Two electrons in an oblate quantum dot

Two electrons in a trap with frequencies 1, 1 and 1.2 have the relative Hamiltonian H = p² + ¼[x² + y² + 1.44z²] + λ/r on ℝ³, in oscillator units, with λ = 9. E₁ ≤ E₂ ≤ … are its triplet levels that are odd in z, with angular momentum 2 about that axis.

Bounds, including ρ, are rounded outwards (lower ones down, upper ones up). Gaps come from the printed numbers.

At λ = 0, the levels 1.2(i + ½) + (j + 1), with i odd and j = 2, 4, …, begin with 4.8 at (1, 2), 6.8 at (1, 4), 7.2 at (3, 2), 8.8 at (1, 6), 9.2 at (3, 4), 9.6 at (5, 2) and 10.8 at (1, 8). The tangent 9/r ≥ 13.5/3.36 − 4.5r²/3.36³ takes 0.4745 off each squared trap frequency, leaving modes 0.9826 and 0.7249. So E₁ ≥ 7.666 from 4.0179 + 1.5 × 0.9826 + 3 × 0.7249 and E₂ ≥ 9.116 from 4.0179 + 1.5 × 0.9826 + 5 × 0.7249.

Trial functions are rᵏ Y(l, m = 2) exp(−0.275r²), with θ the angle from the z axis and |l| ≤ k ≤ D. H sends rᵏ to [l(l + 1) − k(k + 1)]rᵏ⁻² + λrᵏ⁻¹ + (1.1k + 1.65)rᵏ + (−0.0525 + 0.11 cos²θ)rᵏ⁺², and between l = 3, 5 and 7, cos²θ has diagonal 1/3, 17/39, 103/221 and couplings √(4/99) and √(96/1859).

Levels rise with λ, and if Eₙ₊₁ ≥ ρ, a state with mean η < ρ and variance σ² proves Eₙ ≥ η − σ²/(ρ − η). So start from E₇ ≥ 10.8, and raise λ while the Ritz value of E₆ (D = 28) stays under that.
λ | Ritz values just below η | η − σ²/(ρ − η) | from here on
3.75 | 8.01, 8.40, 9.92, 10.28 | 10.6945 − (3.3×10⁻²²)/(10.8 − 10.6945) | E₆ ≥ 10.694
5 | 6.58, 8.40, 8.79, 10.27 | 10.6375 − (1.5×10⁻²¹)/(10.694 − 10.6375) | E₅ ≥ 10.637
6 | 6.92, 8.70, 9.10 | 10.5526 − (1.6×10⁻²¹)/(10.637 − 10.5526) | E₄ ≥ 10.552

At λ = 9, take ρ = 10.552. On the lowest three Ritz vectors, each negative eigenvalue μ of H − ρ against (H − ρ)² gives one of Lehmann's lower bounds ρ + 1/μ, from E₃ down. E₁'s gap is relative to its Coulomb shift 3.09.
D | functions | E₃ | E₂ | E₁ | σ² for E₁ | gap | time
6 | 6 | [9.83, 10.05] | [9.43, 9.66] | [7.8870, 7.8895] | 0.0055 | 0.081% | 8 ms
8 | 12 | [10.0048, 10.0116] | [9.569, 9.580] | [7.888115, 7.888150] | 8.8×10⁻⁵ | 0.0011% | 10 ms
12 | 30 | [10.0107701, 10.0107717] | [9.5771467, 9.5771497] | [7.888134658, 7.888134662] | 7.2×10⁻⁹ | 1.3×10⁻⁷% | 20 ms
For E₁ alone, ρ = 9.116 would have served too. E₁'s trial state has weights 0.9773, 0.0225, 0.0002 in l = 3, 5, 7, and under 0.0001 in each other l.